Young-diagram inequalities for the SU(4) orthogonal-dimer chain

For each n ∈ ℤ, the sites aₙ, bₙ, cₙ and dₙ have four states (colours), P swaps two sites, and

H = Σₙ [P(aₙ, bₙ) + P(aₙ, cₙ) + P(bₙ, dₙ) + P(cₙ, dₙ) + 2 [P(bₙ, cₙ) + P(dₙ, aₙ₊₁)]].

Bound the ground-state energy per cell, e, in exact rationals.

Bounds and percentage ranges are rounded outwards (lower ends down, upper ends up), but values after ≈ are rounded to the nearest. The gap and percentages come from the printed bounds.

Averaged over n, let x = ⟨P(aₙ, bₙ) + P(aₙ, cₙ) + P(bₙ, dₙ) + P(cₙ, dₙ)⟩/4, y = ⟨P(bₙ, cₙ)⟩ and z = ⟨P(dₙ, aₙ₊₁)⟩, so that e = 4x + 2y + 2z. A block here is two groups of sites, with one coupling inside each and one between them. The sum P(A) of all swaps in a group equals Σ(column − row) over the boxes of its Young diagram, which has at most four rows and is written by row lengths. The swaps across are P(A; B) = P(A ∪ B) − P(A) − P(B), and α⊗β → γ gives the diagrams of A, B and A ∪ B. A block's lowest level, averaged over its images under the lattice's symmetries, is a linear inequality on the means, and a linear program combines these.

Single bonds give x ≥ −1, y ≥ −1 and z ≥ −1, so e ≥ −4 − 2 − 2 = −8. Such blocks of three, four, five or six gain nothing in x, y and z alone.

Bring in the uncoupled p = ⟨P(bₙ, aₙ₊₁) + P(cₙ, aₙ₊₁) + P(dₙ, bₙ₊₁) + P(dₙ, cₙ₊₁)⟩/4, which must cancel in the end:
- 3P(b₁, c₁, a₂; d₁) − P(b₁, c₁, a₂) is least for [111]⊗[1] → [1111], at 3(−6 + 3) − (−3) = −6, tied with [21]⊗[1] → [211] and [3]⊗[1] → [31], so 6x − y + 3z − 2p ≥ −6.
- 2P(c₁, a₂; d₁) − P(c₁, a₂) is least for [11]⊗[1] → [111], at 2(−3 + 1) − (−1) = −3, tied with [2]⊗[1] → [21], so 2x + 2z − p ≥ −3.
- P(b₁, c₁, b₂, c₂; d₁, a₂) is least for [211]⊗[2] → [2211], at −5 + 2 − 1 = −4, tied with [22]⊗[11] → [2211], [22]⊗[2] → [222] and [31]⊗[11] → [3111], so x + p ≥ −1.
Then e = (2/7)(6x − y + 3z − 2p) + (4/7)(2x + 2z − p) + (8/7)(x + p) + (16/7)y ≥ −12/7 − 12/7 − 8/7 − 16/7 = −48/7 ≈ −6.8571. An optimal point is x = −6/7, y = −1, z = −5/7, p = −1/7.

All two-group blocks of up to six among seven consecutive sites (ordered a₁, b₁, c₁, d₁, a₂, …), with 11 unknowns, give e ≥ −34/5 = −6.8 from 6 inequalities, a separate certificate that is not printed. The uncoupled p was picked with hindsight, by trying subsets of the means in this program's certificate.

From above, take products of antisymmetrized blocks. A swap is −1 inside one, and between blocks its mean is the chance of equal colours. Periods of 1, 2 and 3 cells were searched.
- Single sites, repeated every cell: give colour 1 to a₁, colour 2 to b₁, colour 3 to c₁ and colour 4 to d₁. Then x = 0, y = 0 and z = 0, so e ≤ 0.
- Pairs, repeated every cell: antisymmetrize b₁c₁ in colours {1, 2} and d₁a₂ in colours {3, 4}. Then x = 0, y = −1 and z = −1, so e ≤ −4.
- Up to four sites, repeated every cell: antisymmetrize a₁b₁c₁d₁ in a singlet. Then x = −1, y = −1 and z = 1/4, so e ≤ −11/2 = −5.5.

Numerically, weighted clusters of 8 sites certify e ≥ −6.592 (0.5 s for the best cluster tried), and a matrix-product state of bond dimension 32 certifies e ≤ −6.311 (3 s). The gap between the rational bounds −34/5 (from all two-group blocks) and −11/2 is 1.30, about 16% of the best upper bound's depth below the infinite-temperature energy of 2. By the numerical bounds, the rational lower bound's own error is 16 to 38% of that gap.

The matrix-product state has x = −0.810, y = −1.000, z = −0.537 and p = 0.191 (uncertified).